Bottom of the lowest band, from local energies, in a hexagonal lattice with space group P6/mmm

A particle in the infinite continuum has H = −∇² + V, where

V = −0.2 C₁ + 0.1 C₂
C₁ = [cos x + cos y + cos(x − y)] cos z
C₂ = cos 2z

The coordinates are the phases bᵢ·r of the cell's reciprocal basis, so ∇² = ∂x² + ∂x∂y + ∂y² + 0.5∂z², with energies in units of ħ²b₁²/2m. Reciprocal vectors G = (h, j, l) have integer entries, and |G|² = h² + hj + j² + 0.5l². Bound the least energy E₀, which is measured from V's mean.

Bounds are rounded outwards (lower ones down, upper ones up). Percentages come from the printed numbers.

Term by term V ≥ −(0.2×3 + 0.1×1) = −0.7, and subdividing the cell proves V ≥ v = −0.501. To improve on E₀ ≥ −0.501, write H = (∇ + ∇S)†·(∇ + ∇S) + ε, with S real and periodic. Here ε = V + ∇²S − |∇S|² is the local energy of exp(−S). The first term is nonnegative and annihilates exp(−S), so min ε ≤ E₀ ≤ max ε (Barta).

Build S from C₁ and C₂. Each symmetrized wave C below has −∇²C = tC, so its coefficient in ∇Cᵢ·∇Cⱼ is that in CᵢCⱼ times (tᵢ + tⱼ − t)/2.

wave | t | size at most
C₁ | 1.5 | 3
C₂ | 2 | 1
C₃ = cos x + cos y + cos(x − y) | 1 | 3
C₄ = cos(2x − y) + cos(x − 2y) + cos(x + y) | 3 | 3
C₅ = [cos x + cos y + cos(x − y)] cos 2z | 3 | 3
C₆ = cos 2x + cos 2y + cos(2x − 2y) | 4 | 3
C₇ = [cos(2x − y) + cos(x − 2y) + cos(x + y)] cos 2z | 5 | 3
C₈ = [cos x + cos y + cos(x − y)] cos 3z | 5.5 | 3
C₉ = [cos 2x + cos 2y + cos(2x − 2y)] cos 2z | 6 | 3
C₁₀ = cos 4z | 8 | 1

C₁² = 3/4 + (1/2) C₃ + (3/4) C₂ + (1/2) C₄ + (1/2) C₅ + (1/4) C₆ + (1/2) C₇ + (1/4) C₉, so |∇C₁|² = 9/8 + (1/2) C₃ + (3/8) C₂ − (1/8) C₆ − (1/2) C₇ − (3/8) C₉
C₁C₂ = (1/2) C₁ + (1/2) C₈, so ∇C₁·∇C₂ = (1/2) C₁ − (1/2) C₈
C₂² = 1/2 + (1/2) C₁₀, so |∇C₂|² = 1 − C₁₀

For S = s₁C₁ + s₂C₂, ε has mean −1.125 s₁² − s₂², and its terms include C₁ times −0.2 − 1.5 s₁ − s₁s₂ and C₂ times 0.1 − 2 s₂ − 0.375 s₁².

The coefficients −2/15 and 0.05 would make ∇²S cancel V. Tuned for a term-by-term estimate, S = −0.13 C₁ + 0.047 C₂ gives
ε = −0.0212215 + 0.00111 C₁ − 0.0003375 C₂ − 0.00845 C₃ + 0.0021125 C₆ + 0.00845 C₇ − 0.00611 C₈ + 0.0063375 C₉ + 0.002209 C₁₀.
The waves add up to at most 0.10026 in size, so E₀ ≥ −0.1215.

Tuned for the true minimum, S = −0.12 C₁ + 0.049 C₂ gives
ε = −0.018601 − 0.01412 C₁ − 0.0034 C₂ − 0.0072 C₃ + 0.0018 C₆ + 0.0072 C₇ − 0.00588 C₈ + 0.0054 C₉ + 0.002401 C₁₀.
At (0, 0, π/2), ε ≈ −0.0668, and subdivision proves −0.0707 ≤ ε ≤ 0.063 everywhere.

Since min ε is concave in S, it can be maximized numerically, and then proved by subdivision. The listed waves join S in order of their terms' sizes in the last ε above. The shortfall is measured from the upper end of −0.0211412 ≤ E₀ ≤ −0.0211411, which Ritz's method and a Schur complement give in 864 fully symmetric functions (the ground state is positive, so it has that symmetry).

waves in S | rounded coefficients of C₁, C₂ | E₀ ≥ | relative shortfall | time
C₁ and C₂ | −0.12, 0.049 | −0.0688 | 225% | 82 ms
+ C₃, C₇ | −0.13, 0.044 | −0.0390 | 84% | 0.2 s
+ C₆, C₈, C₉ | −0.13, 0.045 | −0.0266 | 26% | 1.3 s
+ C₄, C₅, C₁₀ | −0.13, 0.045 | −0.0249 | 18% | 4.3 s
+ 10 more from the previous row's ε | −0.13, 0.046 | −0.02155 | 1.9% | 0.7 s
+ 20 more from the previous row's ε | −0.13, 0.047 | −0.021180 | 0.18% | 1.2 s

Add one wave to C₁ and C₂ and optimize again, for six of the eight others. C₃ with a rounded coefficient of −0.011 gives E₀ ≥ −0.0475 (removing 45% of the shortfall), C₆ with −0.0029 gives −0.0574 (24%), C₇ with 0.0035 gives −0.0566 (26%), C₈ with −0.0013 gives −0.0614 (16%), C₉ with 0.0022 gives −0.0573 (24%) and C₁₀ with −0.0010 gives −0.0631 (12%).

Second-order perturbation theory gives −0.2²×(3/4)/1.5 − 0.1²×(1/2)/2 ≈ −0.02250, which is provably too low, by about 6.4% of |E₀|.